Free energy of a spin-1/2 Heisenberg cluster on a sawtooth ring of 4 triangles

Quantum spins a, b, c, d, e, f, g, h of size 1/2 have H = ΣJ S·S′ = a·b + a·c + a·g + a·h + b·c + c·d + c·e + d·e + e·f + e·g + f·g + g·h. With ħ and Boltzmann's constant 1, bound F = −T ln Z at T = 1.

Bounds are rounded outwards (lower ones down, upper ones up), and the gaps between them come from the printed numbers.

There are 2⁸ = 256 states. With X = S(S + 1) = 3/4, the means mₙ of Hⁿ over them are m₁ = 0, m₂ = ΣJ²XX′/3 = (12×(3/4)²)/3 = 9/4 and, with four triangles, abc, agh, cde and efg, m₃ = (2/3)ΣΠ(JX) − ΣJ³XX′/6 = (2/3)(4×27/64) − (27/4)/6 = 0. Exact integer traces give the next ones as 183/16, 15/16, 2361/32, 1071/64.

Adding angular momenta, (a·b + a·c + b·c) ≥ −3/4, (a·g + a·h + g·h) ≥ −3/4, (c·d + c·e + d·e) ≥ −3/4 and (e·f + e·g + f·g) ≥ −3/4, so H ≥ −3. Parallel spins give the ceiling 3.

Z/256 is the mean over the spectrum of φ(x) = exp(−x), whose derivatives alternate in sign. A Gauss, Radau or Lobatto rule replaces the spectrum by a few weighted nodes with the same first K moments. It fixes none, one or both of those two ends as nodes, and the others are the roots of an orthogonal polynomial. By Hermite's remainder it overestimates Z if it has a node at −3, and otherwise underestimates it.
K = 2: Radau gives (1/5) φ(−3) + (4/5) φ(3/4) ≈ 4.017 + 0.378, so F ≥ −7.026.
   Radau gives (4/5) φ(−3/4) + (1/5) φ(3) ≈ 1.6936 + 0.0100, so F ≤ −6.077.
K = 3: Lobatto gives (1/8) φ(−3) + (3/4) φ(0) + (1/8) φ(3) ≈ 2.511 + 0.750 + 0.006, so F ≥ −6.730.
   Gauss, from the roots of 4x² − 9, gives (1/2) φ(−3/2) + (1/2) φ(3/2) ≈ 2.241 + 0.112, so F ≤ −6.400.
K = 4: Radau, from the roots of 108x² − 136x − 141, gives (34/413) φ(−3) + 0.58563 φ((34 − √4963)/54) + 0.33205 φ((34 + √4963)/54) ≈ 1.654 + 1.150 + 0.048, so F ≥ −6.594.
   Radau, from the roots of 108x² + 136x − 141, gives 0.33205 φ(−1.9342) + 0.5856 φ(0.6750) + (34/413) φ(3) ≈ 2.297 + 0.298 + 0.004, so F ≤ −6.500.
K = 5: Lobatto, from the roots of 1692x² + 180x − 2209, gives 0.05862 φ(−3) + 0.4253 φ(−1.197) + 0.4522 φ(1.091) + 0.06391 φ(3) ≈ 1.177 + 1.408 + 0.152 + 0.003, so F ≥ −6.554.
   Gauss, from the roots of 408x³ − 60x² − 2074x + 135, gives 0.23320 φ(−2.2152) + 0.5577 φ(0.06502) + 0.2091 φ(2.297) ≈ 2.137 + 0.523 + 0.021, so F ≤ −6.531.
K = 6: Radau, from the roots of 27728x³ − 39796x² − 95972x + 55807, gives 0.044207 φ(−3) + 0.31478 φ(−1.5746) + 0.48985 φ(0.5116) + 0.1512 φ(2.498) ≈ 0.888 + 1.520 + 0.294 + 0.012, so F ≥ −6.544.
   Radau, from the roots of x³ + 1.3788x² − 3.1618x − 1.6613, gives 0.1708 φ(−2.406) + 0.4616 φ(−0.4633) + 0.3166 φ(1.490) + 0.05099 φ(3) ≈ 1.894 + 0.734 + 0.071 + 0.003, so F ≤ −6.539.

Twenty traces took 0.02 s. Gaps are relative to −T ln 256 − F, which is 0.996 at the last row's midpoint.
K | F ≥ | F ≤ | gap
6 | −6.5437 | −6.5390 | 0.47%
7 | −6.54131 | −6.54049 | 0.082%
8 | −6.54098 | −6.54083 | 0.015%
9 | −6.540895 | −6.540876 | 0.0019%
10 | −6.5408883 | −6.5408858 | 0.00025%
11 | −6.54088691 | −6.54088662 | 2.9×10⁻⁵%
For the lower bound at K = 6, the bond-by-bond floor −9 gives −6.6092.

The susceptibility has χT = tr M²e^(−H/T)/Z, with M = ΣSᶻ. The same rules bound that trace, on the spectrum weighted by M², and it is divided by the opposite bound on Z. The mean of M² over all states is ΣX/3 = 2, that of M²H is (2/9)ΣJXX′ = 3/2, and higher powers of H give 11/2, 147/16, 529/16, 4471/64. With K = 12:
T | F ≥ | F ≤ | χT ≥ | χT ≤
4 | −22.460 | −22.459 | 1.658 | 1.659
2 | −11.635 | −11.634 | 1.385 | 1.386
1 | −6.541 | −6.540 | 1.024 | 1.025
1/2 | −4.350 | −4.349 | 0.707 | 0.708
1/4 | −3.475 | −3.471 | 0.46 | 0.49